Ground-state bootstrap of a triangle of quartic oscillators

On the whole of ℝ³, with ħ = 1, H = ½(p_x² + p_y² + p_z²) + V and
  V = (x⁴ + y⁴ + z⁴) + 0.25[(x − z)² + (y − z)²] + 3x²y².
Bound the ground energy E₀ on both sides.

Bounds, including derived ones, are rounded outwards (lower ones down, upper ones up). Widths, growth factors and percentages come from the printed numbers, and keep two significant digits.

Expanded, V = x⁴ + 3x²y² + y⁴ + z⁴ + 0.25x² − 0.5xz + 0.25y² − 0.5yz + 0.5z². The ground state is invariant under (x, y, z) → (−x, −y, −z) and (x, y) → (y, x). The partial derivatives of V are
  V_x = 4x³ + 6xy² + 0.5x − 0.5z
  V_y = 6x²y + 4y³ + 0.5y − 0.5z
  V_z = 4z³ − 0.5x − 0.5y + z
Stationarity, ⟨[H, O]⟩ = 0, gives
  O = xp_x: ⟨p_x²⟩ = 4⟨x⁴⟩ + 6⟨x²y²⟩ + 0.5⟨x²⟩ − 0.5⟨xz⟩
  O = zp_z: ⟨p_z²⟩ = 4⟨z⁴⟩ − 0.5⟨xz⟩ − 0.5⟨yz⟩ + ⟨z²⟩
  O = xp_z − zp_x: −4⟨x³z⟩ − 6⟨xy²z⟩ + 4⟨xz³⟩ − 0.5⟨x²⟩ − 0.5⟨xy⟩ + 0.5⟨xz⟩ + 0.5⟨z²⟩ = 0
  O = yp_z − zp_y: −6⟨x²yz⟩ − 4⟨y³z⟩ + 4⟨yz³⟩ − 0.5⟨xy⟩ − 0.5⟨y²⟩ + 0.5⟨yz⟩ + 0.5⟨z²⟩ = 0
So E₀ = ⟨ε⟩, with ε = 3x⁴ + 9x²y² + 3y⁴ + 3z⁴ + 0.5x² − xz + 0.5y² − yz + z².

Every state has ⟨O†O⟩ ≥ 0, and the ground state also has ⟨O†[H, O]⟩ ≥ 0, as O cannot lower its energy. For O = ∂_x + W, with a polynomial W, these are ⟨P⟩ ≥ 0 and ⟨N⟩ ≥ 0, where
  P = xV_x + W² − W_x, N = ½V_xx − 2WV_x + 0.5|∇W|², and likewise in the other variables.

From below:
  O = ∂_x + 1.7x − 0.2z: P₁ = 4x⁴ + 6x²y² + 3.39x² − 1.18xz + 0.04z² − 1.7
  O = ∂_y + 1.7y − 0.2z: P₂ = 6x²y² + 4y⁴ + 3.39y² − 1.18yz + 0.04z² − 1.7
  O = ∂_z − 0.2x − 0.2y + 1.5z: P₃ = 4z⁴ + 0.04x² + 0.08xy − 1.1xz + 0.04y² − 1.1yz + 3.25z² − 1.5
  ε − 0.5P₁ − 0.5P₂ − 0.5P₃ = x⁴ + 3x²y² + y⁴ + z⁴ − 1.215x² − 0.04xy + 0.14xz − 1.215y² + 0.14yz − 0.665z² + 2.45
This equals 1.88 + vᵀGv, where the positive pivots of G's Gaussian elimination show that it is a sum of squares:
  v = (z², yz, y², xz, xy, x², 1), G = [1, 0, −0.08, 0, 0, −0.08, −0.3325; 0, 0.16, 0, 0, 0.11, −0.11, 0.07; −0.08, 0, 1, −0.11, 0, 0.92, −0.6075; 0, 0, −0.11, 0.16, 0.11, 0, 0.07; 0, 0.11, 0, 0.11, 1.16, 0, −0.02; −0.08, −0.11, 0.92, 0, 0, 1, −0.6075; −0.3325, 0.07, −0.6075, 0.07, −0.02, −0.6075, 0.57], pivots ≈ 1.0, 0.16, 0.99, 0.15, 1.0, 0.0087, 0.019
Hence E₀ ≥ 1.88.

From above:
  O = ∂_x + 2.7x: N₄ = −21.6x⁴ − 32.4x²y² + 3.3x² + 2.7xz + 3y² + 3.895
  O = ∂_y + 2.7y: N₅ = −32.4x²y² − 21.6y⁴ + 3x² + 3.3y² + 2.7yz + 3.895
  O = ∂_z + 2.6z: N₆ = −20.8z⁴ + 2.6xz + 2.6yz + 0.8z² + 3.88
  −ε − 0.2N₄ − 0.2N₅ − 0.2N₆ = 1.32x⁴ + 3.96x²y² + 1.32y⁴ + 1.16z⁴ − 1.76x² − 0.06xz − 1.76y² − 0.06yz − 1.16z² − 2.334
This equals −3.28 + vᵀGv:
  v = (z², yz, y², xz, xy, x², 1), G = [1.16, 0, −0.032, 0, −0.002, −0.032, −0.58; 0, 0.064, 0, 0.002, −0.042, 0.042, −0.03; −0.032, 0, 1.32, 0.042, 0, 1.27, −0.88; 0, 0.002, 0.042, 0.064, −0.042, 0, −0.03; −0.002, −0.042, 0, −0.042, 1.42, 0, 0; −0.032, 0.042, 1.27, 0, 0, 1.32, −0.88; −0.58, −0.03, −0.88, −0.03, 0, −0.88, 0.946], pivots ≈ 1.2, 0.064, 1.3, 0.063, 1.4, 0.043, 0.028
Hence E₀ ≤ 3.28.

Give weight 1 to x, y and z and weight 2 to each momentum. Both conditions, for all O up to a total weight, and stationarity, for products of two such O, form a semidefinite program in the moments. Its least and greatest ⟨H⟩ bound E₀, and its duals are checked exactly. The width between the bounds is relative to the zero-point energy, E₀ − min V ≈ 2.45.

constraints | free moments | lower | upper | width | seconds
⟨V⟩ with position moments only | 13 | 0 | none | — | 0.03
weight 2, without ⟨O†[H, O]⟩ ≥ 0 | 12 | 1.98 | none | — | 0.03
weight 2 (13 operators) | 12 | 1.98 | 3.20 | 0.50 | 0.05
weight 3 (32 operators) | 32 | 2.4497 | 2.503 | 0.022 | 0.1
weight 4 (71 operators) | 65 | 2.453396 | 2.45408 | 2.8×10⁻⁴ | 1
weight 5 (140 operators) | 129 | 2.45341224 | 2.45341289 | 2.7×10⁻⁷ | 9

Trial states give E₀ ≤ 2.470 (Hartree product) and E₀ ≤ 2.45341227 (24 oscillator states a variable). The bootstrap's upper bound passes the first at weight 4.

With constraints left out at weight 4, each bound's distance from the opposite end of the best interval, [2.45341224, 2.45341227], grows by the factor in brackets:

restriction | lower | upper
momenta appear in no product | 2.442 (×700) | 3.17 (×1100)
no O above weight 2 mixes three variables | 2.453394 (×1.1) | 2.45410 (×1.0)
⟨O†O⟩ only without momenta | 2.05 (×25000) | 2.542 (×130)
⟨O†[H, O]⟩ ≥ 0 only to weight 3, stationarity kept | 2.4497 (×230) | 2.503 (×74)
no O of weight 4 acts on z | 2.4522 (×75) | 2.469 (×23)

The same constraints bound other means. The further columns are uncertified.

mean of | certified at weight 4 | a loose optimum at weight 2, without ⟨O†[H, O]⟩ ≥ 0 | Hartree product state
x² | [0.23899, 0.23937] | 0.30 | 0.24
z² | [0.25914, 0.25953] | 0.34 | 0.26
xy | [0.00091, 0.00128] | 0.0038 | 0 within 10⁻⁴
yz | [0.01528, 0.01542] | 0.031 | 0 within 10⁻⁴
x⁴ | [0.16043, 0.16084] | 0.18 | 0.16
p_x² | [1.06507, 1.06544] | 0.85 | 1.07

O = 0.51x + 0.51y + z − 0.03x³ − 0.05x²y − 0.01x²z − 0.05xy² − 0.03y³ − 0.01y²z has zero mean, ⟨O[H, O]⟩ ≤ 0.7236 and ⟨O²⟩ ≥ 0.396, so E₁ − E₀ ≤ 1.828 (diagonalization gives 1.816). The variance of z is at least 0.259, so the dipole sum rule makes its polarizability at least 4 × 0.259² ≥ 0.268. A Gaussian with variances 0.23, 0.23 and 0.25 gives E₀ ≤ 2.4906, above the best upper bound by 1.5% of the zero-point energy.